Handy–Bessis bounds for the potential −2r + r² (two dimensions, ℓ = 3)

A particle in two dimensions has H = ½p² + V(r), with V = −2r + r² and ħ = m = 1. Its angular momentum is ℓ = 3. Bound the lowest level of this sector, E₀.

Bounds, including derived ones, are rounded outwards (lower ones down, upper ones up). Widths and widening factors come from the printed numbers, and keep two significant digits.

The reduced radial function u obeys −0.5u″ + Uu = Eu, with U = 4.375r⁻² − 2r + r², and vanishes at the origin like r^(7/2). The lowest state has no node, so μₜ = ∫rᵗ Gu dr, with G = r^(7/2), are the moments of a positive measure. For a test function Gh, (H − E)Gh = GR with
  R = −0.5h″ − 3.5r⁻¹h′ + (r² − 2r − E)h.
At E = E₀, ∫GRu dr = 0. Taking h = rᵗ gives
  μₜ₊₂ − 2μₜ₊₁ − Eμₜ − 0.5t(t + 6)μₜ₋₂ = 0
With μ₀ = 1, in terms of E, μ₁ and μ₋₁,
  μ₂ = E + 2μ₁
  μ₃ = 2E + 4μ₁ + Eμ₁ + 3.5μ₋₁
  μ₄ = 8 + 4E + E² + 8μ₁ + 4Eμ₁ + 7μ₋₁
  μ₅ = 16 + 8E + 4E² + 29.5μ₁ + 12Eμ₁ + E²μ₁ + 14μ₋₁ + 3.5Eμ₋₁

Their Hankel matrix must be positive, also when weighted by r⁻¹. For instance,
  μ₂ − μ₁² = E + 2μ₁ − μ₁² ≥ 0
  μ₁μ₃ − μ₂² = −E² − 2Eμ₁ + Eμ₁² + 3.5μ₁μ₋₁ ≥ 0
Where that fails, some h has R > 0, which the integral above forbids at E₀. At E = 1.8,
  h = r⁴ − 16r³ + 97r² − 262r + 266.4
  h′ = 4r³ − 48r² + 194r − 262
  h″ = 12r² − 96r + 194
  R = r⁶ − 18r⁵ + 127.2r⁴ − 427.2r³ + 595.8r² + 154.8r − 1255.52 + 917r⁻¹
R is positive for r > 0, with minimum 0.51 at r ≈ 3.06. As h > 0 too, the local energy E + R/h exceeds E, and E₀ > 1.8 (Barta).
At E = 2.2,
  h = r⁶ − 19r⁵ + 145r⁴ − 556r³ + 1073r² − 838r + 9.24
  h′ = 6r⁵ − 95r⁴ + 580r³ − 1668r² + 2146r − 838
  h″ = 30r⁴ − 380r³ + 1740r² − 3336r + 2146
  R = r⁸ − 21r⁷ + 180.8r⁶ − 804.2r⁵ + 1830r⁴ − 1238.3r³ − 3575.36r² + 9331.12r − 8604.328 + 2933r⁻¹
R is positive for r > 0, with minimum 0.11 at r ≈ 2.28. Here h changes sign at r ≈ 0.0112 and 3.45. Kept only where h < 0, so that hR < 0, the test function is a trial state of energy below E, so E₀ < 2.2.
The table has the best bounds found as more moments are used, each with an exactly checked h. Diagonalization guides the search for E. The interval's width is relative to the first excitation energy in this sector, E₁ − E₀ ≈ 2.25.

moments up to | matrix size | E₀ | width | seconds
r² | 2 | ≥ −1.1 | — | 0.04
r⁴ | 3 | ≥ 1.3 | — | 0.05
r⁶ | 4 | [1.92, 4.1] | 0.97 | 0.08
r⁸ | 5 | [1.95, 2.18] | 0.10 | 0.09
r¹⁰ | 6 | [2.092, 2.159] | 0.030 | 0.1
r¹² | 7 | [2.1117, 2.126] | 0.0064 | 0.1
r¹⁴ | 8 | [2.1146, 2.11713] | 0.0011 | 0.1
r¹⁶ | 9 | [2.11649, 2.11713] | 2.8×10⁻⁴ | 0.2
r²⁰ | 11 | [2.116619, 2.116637] | 8.0×10⁻⁶ | 0.2
r²⁴ | 13 | [2.1166302, 2.11663104] | 3.7×10⁻⁷ | 0.3
r²⁸ | 15 | [2.11663080, 2.11663082] | 8.9×10⁻⁹ | 0.5

With moments up to r⁸: leaving out the matrix weighted by r⁻¹ widens the interval to [1.5, 85.9], by a factor of 370. Any positive factor may multiply both the measure and the test function, which changes the recursion. With moments up to r⁸, and factors scaled to the diagonalized state's size:

factor | E₀ | width
exp(−r) | [2.095, 2.23] | 0.060
exp(−2r) | [2.05, 2.130] | 0.036
exp(−5r) | [2.06, 2.31] | 0.11
exp(−0.2r²) | [2.106, 2.143] | 0.016
exp(−0.5r²) | [2.11624, 2.11681] | 2.5×10⁻⁴
exp(−1.3r²) | ≤ 2.38 | —

With the factor exp(−0.5r²),
  R = −0.5h″ + (r − 3.5r⁻¹)h′ + (0.5r² − 2r + 4 − E)h
  0.5μₜ₊₂ − 2μₜ₊₁ + [(t + 4) − E]μₜ − 0.5t(t + 6)μₜ₋₂ = 0
At E = 2.115,
  h = r⁴ − 9.6r³ + 23r² − 8.7r + 78
  h′ = 4r³ − 28.8r² + 46r − 8.7
  h″ = 12r² − 57.6r + 46
  R = 0.5r⁶ − 6.8r⁵ + 36.585r⁴ − 97.246r³ + 125.755r² − 51.4995r − 36.97 + 30.45r⁻¹
R is positive for r > 0, with minimum 0.016 at r ≈ 2.26. Also h > 0, so E₀ > 2.115.
At E = 2.15,
  h = r² − 4r − 4
  h′ = 2r − 4
  h″ = 2
  R = 0.5r⁴ − 4r³ + 9.85r² − 3.4r − 15.4 + 14r⁻¹
R is positive for r > 0, with minimum 0.017 at r ≈ 1.57. Here h changes sign at r ≈ 4.83, so E₀ < 2.15.

moments up to | E₀ with this factor | width | seconds
r² | ≥ 1.99 | — | 0.04
r⁴ | [1.99, 2.143] | 0.068 | 0.05
r⁶ | [2.1153, 2.127] | 0.0052 | 0.08
r⁸ | [2.11624, 2.11681] | 2.5×10⁻⁴ | 0.09
r¹⁰ | [2.1166278, 2.116661] | 1.5×10⁻⁵ | 0.1
r¹² | [2.1166295, 2.1166317] | 9.8×10⁻⁷ | 0.1
r¹⁴ | [2.11663075, 2.11663093] | 8.0×10⁻⁸ | 0.2

Together, these bounds put E₀ in [2.11663080, 2.11663082]. E₀ is concave in the coefficient of r² in V, with slope ⟨r²⟩. The same method gives E₀ ≥ 1.9963905 at 0.97 and E₀ ≥ 2.2340449 at 1.03. The chords to E₀ ≤ 2.11663082 at 1 put ⟨r²⟩ in [3.913, 4.009], and diagonalization gives 3.960.

Perturbation theory about the Coulomb potential −7/r, whose lowest state is r^(7/2) exp(−2r), multiplies that state by 1 + h₁ + h₂ + …, with
  h₁ = (96r − 3r² − 8r³)/48
  h₂ = (179775r² − 11160r³ − 25860r⁴ + 2112r⁵ + 1280r⁶)/92160
Its partial sums, of the terms as rounded, compare with the best bounds on E₀ as follows.

order | energy term | sum | (sum − nearer bound)/(E₁ − E₀)
0 and 1 | 2.5 | 2.500 | 0.17
2 | −411/256 ≈ −1.605 | 0.895 | −0.54
3 | ≈ 11.802 | 12.697 | 4.7
4 | ≈ −148.074 | −135.377 | −61

Let E* be the lowest level for ℓ = 4. With test functions r^(9/2) exp(−0.5r²) h,
  R = −0.5h″ + (r − 4.5r⁻¹)h′ + (0.5r² − 2r + 5 − E)h
  0.5μₜ₊₂ − 2μₜ₊₁ + [(t + 5) − E]μₜ − 0.5t(t + 8)μₜ₋₂ = 0
  μ₂ = −10 + 2E + 4μ₁
  μ₃ = −40 + 8E + 4μ₁ + 2Eμ₁ + 9μ₋₁
  μ₄ = −16E + 4E² − 40μ₁ + 16Eμ₁ + 36μ₋₁
At E = 3.1247,
  h = r⁴ − 9.05r³ + 20r² − 7.6r + 82.3
  h′ = 4r³ − 27.15r² + 40r − 7.6
  h″ = 12r² − 54.3r + 40
  R = 0.5r⁶ − 6.525r⁵ + 33.9753r⁴ − 87.921465r³ + 109.856r² − 37.12728r − 45.66281 + 34.2r⁻¹
R is positive for r > 0, with minimum 0.025 at r ≈ 2.23. Also h > 0, so E* > 3.1247.
At E = 3.14,
  h = r² − 3.7r − 4.4
  h′ = 2r − 3.7
  h″ = 2
  R = 0.5r⁴ − 3.85r³ + 9.06r² − 1.782r − 18.184 + 16.65r⁻¹
R is positive for r > 0, with minimum 0.0071 at r ≈ 1.84. Here h changes sign at r ≈ 4.65, so E* < 3.14.
Moments up to r¹⁴ put E* in [3.12564665, 3.12564676], and E* − E₀ in [1.00901583, 1.00901596].